Sharing the kinetic energy among the terms of the potential −4/r + 4r^(3/2) + r⁶ in four dimensions

In the continuum in four dimensions, H = −∇² + V(r) (ħ = 1, mass ½), with V(r) = −4/r + 4r^(3/2) + r⁶. Bound the lowest level E for ℓ = 0, ℓ = 2 and ℓ = 4 by splitting H into three one-term problems. Errors, in brackets, are relative to the kinetic energy.

Bounds are rounded outwards (lower ones down, upper ones up), and the scaled levels ε are rounded down. Errors come from the printed numbers.

Give each term a share x of T = −∇². The lowest level of a sum is at least the sum of the lowest levels, which by scaling are 16ε/x for −4/r, 4^(4/7) x^(3/7) ε for 4r^(3/2) and x^(3/4) ε for r⁶. Each ε is the level for coefficients of unit size. It depends on λ, where the centrifugal term is (λ² − ¼)/r². For −1/r, ε = −1/(1 + 2λ)². Validated node counts bound ε from below in the other cases. The best shares make ⟨T⟩ equal in the pieces' own ground states. Next, λ²/r² can have its own shares y, so that a piece's kinetic part is proportional to x(−d²/dr² − 1/(4r²)) + yλ²/r², and its own λ is λ√(y/x). The best y make the pieces agree on ⟨1/r²⟩ too. Moments are uncertified, as is a piece's slack, which is its energy in the true state minus its lowest level. Errors are measured from the middle of the true level's interval.

For ℓ = 0, λ = 1, and the true level has 3.3389 < E < 3.3390, ⟨T⟩ ≈ 7.11 and ⟨1/r²⟩ ≈ 3.96. With ε = −1/9, 3.49335 and 6.29849, equal shares give −5.333 + 4.817 + 2.763, or E ≥ 2.24 (15%), and ⟨T⟩ ≈ 16.0, 6.19 and 6.22. Shares 0.507, 0.275 and 0.218 give −3.506 + 4.436 + 2.009, or E ≥ 2.93 (5.8%), with ⟨T⟩ ≈ 6.92, 6.91 and 6.91, and ⟨1/r²⟩ ≈ 4.61, 3.56 and 3.02. With both kinds of share:
term | x | y | own λ | ε | level | ⟨1/r²⟩ | share of slack
−4/r | 0.28 | 0.65 | 1.5236 | −0.0610493 | −3.489 | 4.04 | 54%
4r^(3/2) | 0.33 | 0.213 | 0.80340 | 3.18835 | 4.378 | 4.05 | 6%
r⁶ | 0.39 | 0.137 | 0.59269 | 4.68531 | 2.312 | 4.04 | 40%
This sums to E ≥ 3.20 (2.0%), so y removes 66% of the error. The radial function exp(−½(r/b)²) has ⟨H⟩ ≈ 2/b² − 3.54491/b + 6.43344b^(3/2) + 24b⁶. At b = 0.537 that is 6.936 − 6.601 + 2.532 + 0.576, so E ≤ 3.45 (1.6%). The radial function exp(−½(r/b)^1.7) has ⟨H⟩ ≈ 1.41943/b² − 3.0615/b + 8.33505b^(3/2) + 81.559b⁶. At b = 0.445 that is 7.1679 − 6.8798 + 2.4743 + 0.6333, so E ≤ 3.396 (0.80%).

For ℓ = 2, λ = 3, and the true level has 16.8558 < E < 16.8559, ⟨T⟩ ≈ 13.7 and ⟨1/r²⟩ ≈ 1.11. With ε = −1/49, 6.4089 and 16.0508, equal shares give −0.980 + 8.838 + 7.041, or E ≥ 14.8 (15%), and ⟨T⟩ ≈ 2.94, 11.4 and 15.8. Shares 0.155, 0.242 and 0.603 give −2.107 + 7.704 + 10.983, or E ≥ 16.58 (2.0%), with ⟨T⟩ ≈ 13.6, 13.6 and 13.7, and ⟨1/r²⟩ ≈ 1.29, 1.15 and 1.05. With both kinds of share:
term | x | y | own λ | ε | level | ⟨1/r²⟩
−4/r | 0.038 | 0.19 | 6.7082 | −0.00481156 | −2.0259 | 1.10
4r^(3/2) | 0.19 | 0.262 | 3.5229 | 7.13139 | 7.7286 | 1.11
r⁶ | 0.772 | 0.548 | 2.5276 | 13.4986 | 11.1174 | 1.11
This sums to E ≥ 16.820 (0.26%), so y removes 87% of the error. The radial function r² exp(−½(r/b)^2.4) has ⟨H⟩ ≈ 6.029062/b² − 2.670167/b + 8.200332b^(3/2) + 32.58639b⁶. At b = 0.664 that is 13.674567 − 4.021336 + 4.436940 + 2.792831, so E ≤ 16.884 (0.21%).

For ℓ = 4, λ = 5, and the true level has 30.7972 < E < 30.7973, ⟨T⟩ ≈ 22.9 and ⟨1/r²⟩ ≈ 0.735. With ε = −1/121, 9.1124 and 28.3157, equal shares give −0.40 + 12.57 + 12.42, or E ≥ 24.5 (27%), and ⟨T⟩ ≈ 1.19, 16.2 and 27.9. Shares 0.076, 0.181 and 0.743 give −1.740 + 9.672 + 22.660, or E ≥ 30.59 (0.91%), with ⟨T⟩ ≈ 22.9, 22.9 and 22.9, and ⟨1/r²⟩ ≈ 0.832, 0.771 and 0.719. With both kinds of share:
term | x | y | own λ | ε | level | ⟨1/r²⟩
−4/r | 0.015 | 0.0878 | 12.097 | −0.0015755 | −1.6805 | 0.735
4r^(3/2) | 0.12 | 0.199 | 6.4388 | 10.9748 | 9.7677 | 0.734
r⁶ | 0.865 | 0.7132 | 4.5401 | 25.2994 | 22.6920 | 0.735
This sums to E ≥ 30.779 (0.080%), so y removes 91% of the error. The radial function r⁴ exp(−½(r/b)^2.5) has ⟨H⟩ ≈ 10.51135/b² − 2.27294/b + 10.0009b^(3/2) + 58.8814b⁶. At b = 0.677 that is 22.9341 − 3.3574 + 5.5709 + 5.6690, so E ≤ 30.817 (0.086%).